Free energy of the spin-½ anisotropic XY antiferromagnet in a field on the Cairo pentagonal lattice at T = 4

The infinite Cairo pentagonal lattice has sites A to F in each cell (x,y). The bonds are A–B, A–C, A–E(0,−1), B–C(1,0), B–D, B–F(0,−1), C–E, D–E, D–F, E–F(−1,0) and their translates, where a bare letter means cell 0. Each site has Pauli matrices X, Y, Z, and H is the sum of 2 XᵢXⱼ + YᵢYⱼ over bonds and −2 Zᵢ over sites. Bound f = −T ln tr e^(−H/T) per site.

Bounds are rounded outwards (lower ones down, upper ones up). Gaps and their scale Δ come from the printed numbers, and Δ is rounded up.

Cover the lattice with copies of a tile of N sites. The product of their Gibbs states gives Nf ≤ −T ln tr e^(−H_tile/T) + ⟨cut bonds⟩ (Gibbs–Bogoliubov). For a lower bound, put bonds related by H's symmetries in one class, and divide each coupling in the tile by the share of its class that the tiles keep. H is then the mean of that tiling's symmetric images, and as f is concave in H, Nf is at least the scaled tile's free energy.

The tile 1 = F(−1,0), 2 = A, 3 = B, 4 = C, 5 = D, 6 = E has the trace e^(3.51) + e^(3.35) + e^(3.34) + e^(3.31) + e^(3.09) + … ≈ 268.554, and the cut bonds average zero, so f ≤ −3.7287. Scaling 2–3, 3–5, 1–6, 4–6, 5–6 by 8/5 and 2–4 by 2 makes the trace e^(4.92) + e^(4.65) + e^(4.62) + e^(4.53) + e^(4.36) + … ≈ 806.5, so f ≥ −4.4619.

Now order the sites by y, then x, then letter. Give each a shield, a few earlier sites, and let h be its bonds to earlier sites plus its field. By strong subadditivity, f is at least the mean over sites of ⟨h⟩ − T[S(site and shield) − S(shield)]. Each term alone is at least −T ln λmax(R), where R is e^(−h/T) traced over the site.
A has the earlier neighbour E(0,−1), and R has eigenvalues 2.551, 2.639. Its shield then grows by F(0,−1), B(−1,0), F(−1,0).
B has the earlier neighbours A, F(0,−1), and R has eigenvalues 2.255, 2.534, 3.418, 3.697. Its shield then grows by F(−1,0), E(1,−1).
C has the earlier neighbours A, B(−1,0), and R has eigenvalues 2.255, 2.534, 3.418, 3.697. Its shield then grows by F(−1,0), B.
D has the earlier neighbour B, and R has eigenvalues 2.551, 2.639. Its shield then grows by F(−1,0), C, F(1,−1).
E has the earlier neighbours D, C, F(−1,0), and R has eigenvalues 2.551 (×2), 2.639 (×2), 2.917, 3.133, 5.383, 5.422. Its shield then grows by E(−1,0).
F has the earlier neighbour D, and R has eigenvalues 2.551, 2.639. Its shield then grows by E, B, F(1,−1).
So −(2/3) ln(2.639 × 3.697 × 3.697 × 2.639 × 5.422 × 2.639) gives f ≥ −4.82. The Markov entropy decomposition instead minimizes that mean over density matrices that agree wherever their images under H's symmetries overlap, with shields grown to k sites. Its gap to the best tiling's f ≤ −3.7287 is given relative to Δ = 1.29, the most that the best lower bound lets f lie below −T ln 2.
k | unknown averages | f ≥ | gap/Δ | time
1 | 64 | −4.4444 | 55% | 0.4 s
2 | 81 | −4.1273 | 31% | 0.2 s
3 | 265 | −4.0704 | 26% | 0.5 s
4 | 1315 | −4.0562 | 25% | 5 s

These are some uncertified averages in the density matrices that attain those bounds.
average | k = 1 | k = 2 | k = 4
⟨XX⟩ on A, B | −0.602 | −0.421 | −0.366
⟨YY⟩ on A, B | −0.173 | −0.183 | −0.172
⟨XX⟩ on A, C | −0.581 | −0.386 | −0.376
⟨YY⟩ on A, C | −0.176 | −0.186 | −0.168
⟨Z⟩ on A | 0.297 | 0.340 | 0.346
⟨Z⟩ on B | 0.274 | 0.300 | 0.312
⟨XX⟩ on A, F(0,−1) | 0.815 | 0.214 | 0.115
⟨XX⟩ on E(0,−1), F(0,−1) | 0.823 | 0.145 | 0.121
⟨XX⟩ on D, F(−1,0) | 0.813 | 0.362 | 0.136

With translations as the only lattice symmetry, k = 2 gives −4.3399. For comparison, the high-temperature series −T ln 2 − (37/6)T⁻¹ + (295/12)T⁻³ is no bound. It is set beside the bounds on f here.
T | k = 2 ≥ | tiles ≤ | series
16 | −11.476 | −11.368 | −11.470
8 | −6.299 | −6.082 | −6.268
4 | −4.128 | −3.728 | −3.930
2 | −3.400 | −2.827 | −1.397
1 | −3.200 | −2.507 | 17.724